A moment bootstrap for the attractive Hubbard model on the strained honeycomb lattice at n = 1

Spin-½ electrons move on an infinite two-dimensional lattice with sites A and B in each cell. Each cell's bonds, with the far end's cell offset in brackets, are of two types:
  α (zigzag chains): B–A(1,0), B–A(0,1), with t = 1
  β (between chains): A–B, with t = 1.5
Each site has three bonds.

  H = −Σ_bonds t T_ij + Σ_sites (U/2) q_i²,

with T_ij = Σ_σ (c†_iσ c_jσ + h.c.) and q_i = n_i − 1. Here U = −4. There is n = 1 electron per site, and e is the ground-state energy per site. Which families of operators raise the lower bound on e most?

Bounds on e are rounded outwards (lower ones down, upper ones up). Gaps and percentages come from the rounded bounds.

For any operators O_a, the matrix ⟨O_a† O_b⟩ is positive semidefinite. The expectation values (moments) of a ground state averaged over the symmetries of H, particle–hole included, obey this. So the least energy of all symmetric moments that do, and that have the given density, is a lower bound, which a sum of squares certifies. Sites are named by position, so B10 is site B of cell (1,0). The equation of motion
  [c↑(A11), H] = −[c↑(B01) + c↑(B10)] − 4(n↓(A11) − ½) c↑(A11) − 1.5 c↑(B11)
suggests which O to try.

Positive density matrices on single bonds, kept throughout, give e ≥ −4.6401. At that optimum the amplitudes g = ⟨c†_i↑ c_j↑⟩ around a site have Σg² = 3 × 0.48079² ≈ 0.693, above Pauli's limit ⟨n↑⟩(1 − ⟨n↑⟩) = 0.500 × 0.500 ≈ 0.250. Operators are taken from windows: those of radius 0 to 2, counted in bonds, around the sites A00 B00 A01 hold 3, 8 and 17 sites. Taking as O every c_i and c†_i in the largest window gives −3.7165. That optimum has Σg² = 3 × 0.267² ≈ 0.214. The site is empty, spin up, spin down or doubly occupied with probabilities 0.4613, 0.0387, 0.0387 and 0.4613, for which Cauchy–Schwarz allows 0.0387(√0.4613 + √0.4613)² ≈ 0.071, so no state has these moments. Adding b_iσ = (2n_i,−σ − 1)c_iσ gives −3.1871. With windows of radius 0, 1 and 2 this bound is −3.6926, −3.2249 and −3.1871.

Upper bounds come from trial states. Uncorrelated sites, filled at random so as to minimize just the on-site terms, have energy −2. A Hartree–Fock state (densities that differ by up to 1.09 on equivalent sites) gives e ≤ −2.9269. Separate strips holding 11/12 of the bonds, in matrix-product states of bond dimension 120, give e ≤ −2.9976. A gap is the distance from a lower bound to −2.9976, relative to the energy −2 + 2.9976 = 0.9976 gained over the uncorrelated sites.

Each round now tries every remaining family and keeps the best. One-site operators fill the window of radius 2, and the others that of radius 1, which has 7 bonds. Here a pair i, j is a bond; a triple i, j, k is any three connected sites; l is two bonds from i; S is the spin. Adjoints and all spin components are included. The 4-site ρ is the density matrix of the sites A00 B00 A01 B01. A ground state also has ⟨[H, O]⟩ = 0, which is tried for number-conserving O of low degree whose equation needs no new moments. Each entry is the rise of the rounded lower bound, in percent of the distance 0.1895 from −3.1871 to the upper bound, and 0 stands for anything under 0.05.
family | new moments at first | round 1 | round 2 | round 3 | round 4 | round 5 | round 6
{n_i, n_i², S_i, c†_i c_j} | 137 | 0 | 0 | 0.1 | 0.2 | 0 | 0
{c_i c_i, c_i c_j} | 45 | 0 | 0 | 0 | 0.2 | 0.1 | 0.2
q_i c_j | 74 | 8.9 | 7.1 | kept | kept | kept | kept
S_i c_j | 92 | 9.6 | kept | kept | kept | kept | kept
c†_i c_j c_j | 73 | 3.9 | 3.4 | 8.3 | kept | kept | kept
S_i S_j | 31 | 0 | 0 | 0 | 0 | 0 | 0
q_i q_j c_k | 301 | 0 | 0 | 1.8 | 0.2 | 0.1 | 0.1
c†_i c_l | 103 | 0 | 0 | 0 | 0.1 | 0 | 0
S_i c_l | 174 | 1.8 | 5.3 | 4.2 | 4.9 | kept | kept
4-site ρ | 264 | 0 | 0.4 | 0.6 | 1.1 | 0.8 | 0.8
⟨[H, O]⟩ = 0 | 0 | 0 | 0.1 | 0.1 | 2.6 | 1.3 | kept
Once q_i c_j is in, the gain from c†_i c_j c_j grows from 3.4% to 8.3%. Once S_i c_j is in, the gain from S_i c_l grows from 1.8% to 5.3%. Most of what q_i q_j c_k offered in round 3 is also supplied by c†_i c_j c_j.

In the ladder each row adds to those above it. The last columns are some uncertified means at one optimum. Sums and limits use their unrounded values.
added | moments | largest matrix | seconds for this solve alone | lower bound | gap | q_i² | T_ij on α | T_ij on β | S_i·S_j on α | S_i·S_j on β | Σg² | its Cauchy–Schwarz limit
bonds only | 13 | 4 | <0.1 | −4.6401 | 165% | 0.637 | 1.923 | 1.923 | −0.272 | −0.272 | 0.693 | 0.231
c_i | 26 | 17 | <0.1 | −3.7165 | 72% | 0.923 | 1.069 | 1.069 | −0.058 | −0.058 | 0.214 | 0.071
b_i | 57 | 34 | <0.1 | −3.1871 | 19% | 0.749 | 0.759 | 1.240 | −0.091 | −0.138 | 0.168 | 0.188
S_i c_j | 149 | 48 | <0.1 | −3.1689 | 17% | 0.736 | 0.754 | 1.257 | −0.034 | −0.096 | 0.170 | 0.194
q_i c_j | 249 | 62 | <0.1 | −3.1554 | 16% | 0.727 | 0.756 | 1.260 | −0.036 | −0.099 | 0.171 | 0.198
c†_i c_j c_j | 375 | 76 | <0.1 | −3.1396 | 14% | 0.714 | 0.752 | 1.278 | −0.036 | −0.104 | 0.173 | 0.204
S_i c_l | 690 | 96 | 0.3 | −3.1303 | 13% | 0.714 | 0.749 | 1.272 | −0.038 | −0.104 | 0.171 | 0.204
⟨[H, O]⟩ = 0 | 690 | 96 | 0.3 | −3.1279 | 13% | 0.705 | 0.754 | 1.285 | −0.041 | −0.108 | 0.174 | 0.208
4-site ρ | 907 | 96 | 0.6 | −3.1263 | 13% | 0.704 | 0.753 | 1.288 | −0.040 | −0.108 | 0.175 | 0.209
all the others at once | 1738 | 123 | 2 | −3.1258 | 13% | 0.703 | 0.753 | 1.289 | −0.040 | −0.109 | 0.175 | 0.209
A spin with three neighbours has Σ_j S_i·S_j ≥ −1.25. In the row 'c_i', a site holds a spin with probability 0.077, which allows −0.096, yet the sum is −0.174. The later rows respect this to 0.01.

From the bound −3.1263 after round 6, leaving out c_i costs 0.1299; b_i costs 0.0644; c†_i c_j c_j costs 0.0202; q_i c_j costs 0.0172; S_i c_j costs 0.0126; S_i c_l costs 0.0062; ⟨[H, O]⟩ = 0 costs 0.0025; 4-site ρ costs 0.0016.

The gap 0.1282 of the best bound splits among the terms of H by the difference of their uncertified means:
term | coefficient per site | mean in the bound | in the best trial state | part of the gap
q_i² | −2 | 0.703 | 0.727 | −0.048
T_ij on α bonds | −1 | 0.753 | 0.415 | 0.338
T_ij on β bonds | −0.75 | 1.289 | 1.505 | −0.162

Result: −3.1258 ≤ e ≤ −2.9976, a gap of 13%. The best mean-field energy found, −2.9269, is too high by 0.0707 to 0.1989.